Pairing of 18 active electrons in levels of a ring: quasi-spin bounds

The model keeps six levels (m=0, m=±1, m=±2, m=±3, m=±4, m=±5) at ε = 0, 1, 4, 9, 16, 25 (in model units), with room for Ω = 1, 2, 2, 2, 2, 2 time-reversed pairs. All 18 electrons are paired (seniority 0). With p_j pairs in level j, and S₊ = Σ S_j₊ creating a pair in any state,
H = 2 p₂ + 8 p₃ + 18 p₄ + 32 p₅ + 50 p₆ − G S₊S₋, G = 4.
Bound the lowest energy E in this sector.

Bounds are rounded outwards (lower ones down, upper ones up), and the terms that go into them to the safe side. Gaps come from the printed numbers, unless stated otherwise.

The levels are quasi-spins 1/2, 1, 1, 1, 1, 1, with S_j₊S_j₋ = p_j(Ω_j − p_j + 1). The Fermi sea p = (1, 2, 2, 2, 2, 0) gives E ≤ 120 − 4·(1·1 + 2·1 + 2·1 + 2·1 + 2·1) = 84. The total quasi-spin is ≤ 11/2, so its Casimir gives S₊S₋ ≤ 9·3 = 27 and E ≥ 120 − 4·27 = 12. The state φ that attains 27 fills each level to 9/11, and has energy (9/11)·220 − 108 ≤ 72.00.

Schur complement. The state φ draws 9 of 11 places without replacement, so its energy variance is (9·2/10)·[7832/11 − (220/11)²] ≤ 561.6. Orthogonal to φ the quasi-spin is ≤ 9/2, so S₊S₋ ≤ 8·2 and H ≥ 120 − 4·16 = 56. The lower root of (72 − E)(56 − E) = 561.6 gives E ≥ 38.98.

Cauchy–Schwarz. Here the hole ordering S₊S₋ = S₋S₊ + 7 does better. With weights w = 0.0575, 0.1183, 0.1298, 0.155, 0.2127, 0.3267 of sum 1, S₋S₊ ≤ Σ S_j₋S_j₊/w_j, so H ≥ Σ f_j(p_j) − 28 with convex f_j:
f₁ = −(4/0.0575)(p + 1)(1 − p), increments 69.57
f₂ = 2 p − (4/0.1183)(p + 1)(2 − p), increments 2.00, 69.62
f₃ = 8 p − (4/0.1298)(p + 1)(2 − p), increments 8.00, 69.63
f₄ = 18 p − (4/0.155)(p + 1)(2 − p), increments 18.00, 69.61
f₅ = 32 p − (4/0.2127)(p + 1)(2 − p), increments 32.00, 69.61
f₆ = 50 p − (4/0.3267)(p + 1)(2 − p), increments 50.00, 74.49
The 9 smallest increments end at 69.62 (next: 69.63) and give p = (1, 2, 1, 2, 2, 1), so E ≥ 0 + 4 − 53.634 + 36 + 64 + 25.512 − 28 ≥ 47.87.

Two-level pieces. Write H as a sum of five pieces, each with one step of the spectrum and a share of G, so that E is at least the sum of their minima. With q pairs above level k, a piece is tridiagonal in q, for two quasi-spins that Perron–Frobenius makes maximal.
k | piece | quasi-spins | q | lowest ≥
1 | 2 q − 0.04 S₊S₋ | 1/2, 5 | 8 to 9 | 14.987
2 | 6 q − 0.04 S₊S₋ | 3/2, 4 | 6 to 8 | 35.149
3 | 10 q − 0.68 S₊S₋ | 5/2, 3 | 4 to 6 | 26.251
4 | 14 q − 1.36 S₊S₋ | 7/2, 2 | 2 to 4 | 3.243
5 | 18 q − 1.88 S₊S₋ | 9/2, 1 | 0 to 2 | −27.466
Piece 1 has diagonal (15, 17.28) and off-diagonal −0.04·(√18). Shifted by −14.987, its pivots are 0.0130, 0.078 > 0.
Piece 2 has diagonal (35.16, 41.28, 47.56) and off-diagonal −0.04·(√42, √32). Shifted by −35.149, its pivots are 0.0110, 0.0219, 10 > 0.
Piece 3 has diagonal (28.44, 37.76, 49.8) and off-diagonal −0.68·(√50, √48). Shifted by −26.251, its pivots are 2.19, 0.947, 0.11 > 0.
Summing all five, E ≥ 52.16.

Barta. No off-diagonal element of H is positive, so E is at least the least local energy Hψ/ψ of any ψ > 0. With the amplitude Π x_j^p_j on each placement of the 9 pairs, Hψ/ψ = Σ 2ε_j p_j − G[9 + (Σ p_j/x_j)(Σ (Ω_j − p_j) x_j)]. For x = 1, 0.972, 0.889, 0.751, 0.557, 0.308, the five lowest of the 20 fillings p and the highest are
(1, 2, 2, 2, 2, 0): 120 − 4·(9 + 11.562·0.616) ≥ 55.51
(1, 2, 2, 0, 2, 2): 184 − 4·(9 + 15.392·1.502) ≥ 55.52
(1, 2, 2, 2, 0, 2): 156 − 4·(9 + 14.464·1.114) ≥ 55.54
(0, 1, 2, 2, 2, 2): 218 − 4·(9 + 16.026·1.972) ≥ 55.58
(1, 2, 0, 2, 2, 2): 204 − 4·(9 + 15.805·1.778) ≥ 55.59
(0, 2, 2, 2, 2, 1): 170 − 4·(9 + 13.808·1.308) ≥ 61.75
So E ≥ 55.51.

The projected BCS state (S₁₊ + 0.97 S₂₊ + 0.88 S₃₊ + 0.73 S₄₊ + 0.53 S₅₊ + 0.3 S₆₊)⁹|0⟩/9! has a squared norm of about 0.0588, the t⁹ coefficient of (1 + t) (1 + 0.9409 t)² (1 + 0.7744 t)² (1 + 0.5329 t)² (1 + 0.2809 t)² (1 + 0.09 t)². It has ⟨p⟩ ≈ 0.938, 1.87, 1.84, 1.77, 1.59, 0.991 and, from unrounded values, Σ 2ε_j⟨p_j⟩ ≤ 150.7612 and ⟨S₊S₋⟩ ≥ 23.28074, so E ≤ 150.7612 − 4·23.28074 ≤ 57.639. Barta's least and greatest local energies Hψ/ψ for a converged ψ > 0 (20 components, 20 ms) give 57.585 ≤ E ≤ 57.586, with ⟨p⟩ ≈ 0.939, 1.87, 1.84, 1.78, 1.59, 0.978. That upper bound is a gain of 26.414 on the sea, of which this projected state misses 0.20%.

The column G = 4 gives the gap from each lower bound above to 57.586, as a share of that gain. The other two use their own gains, and retuned, unrounded bounds.
method | G = 1 | G = 4 | G = 16 | time
Casimir | 2204% | 173% | 24% | <1 ms
Schur | 2023% | 70% | 0.57% | 1 ms
Cauchy–Schwarz | 0.98% | 37% | 14% | 60 ms
two-level pieces | 136% | 21% | 0.75% | 90 ms
Barta | 78% | 7.9% | 0.18% | 20 ms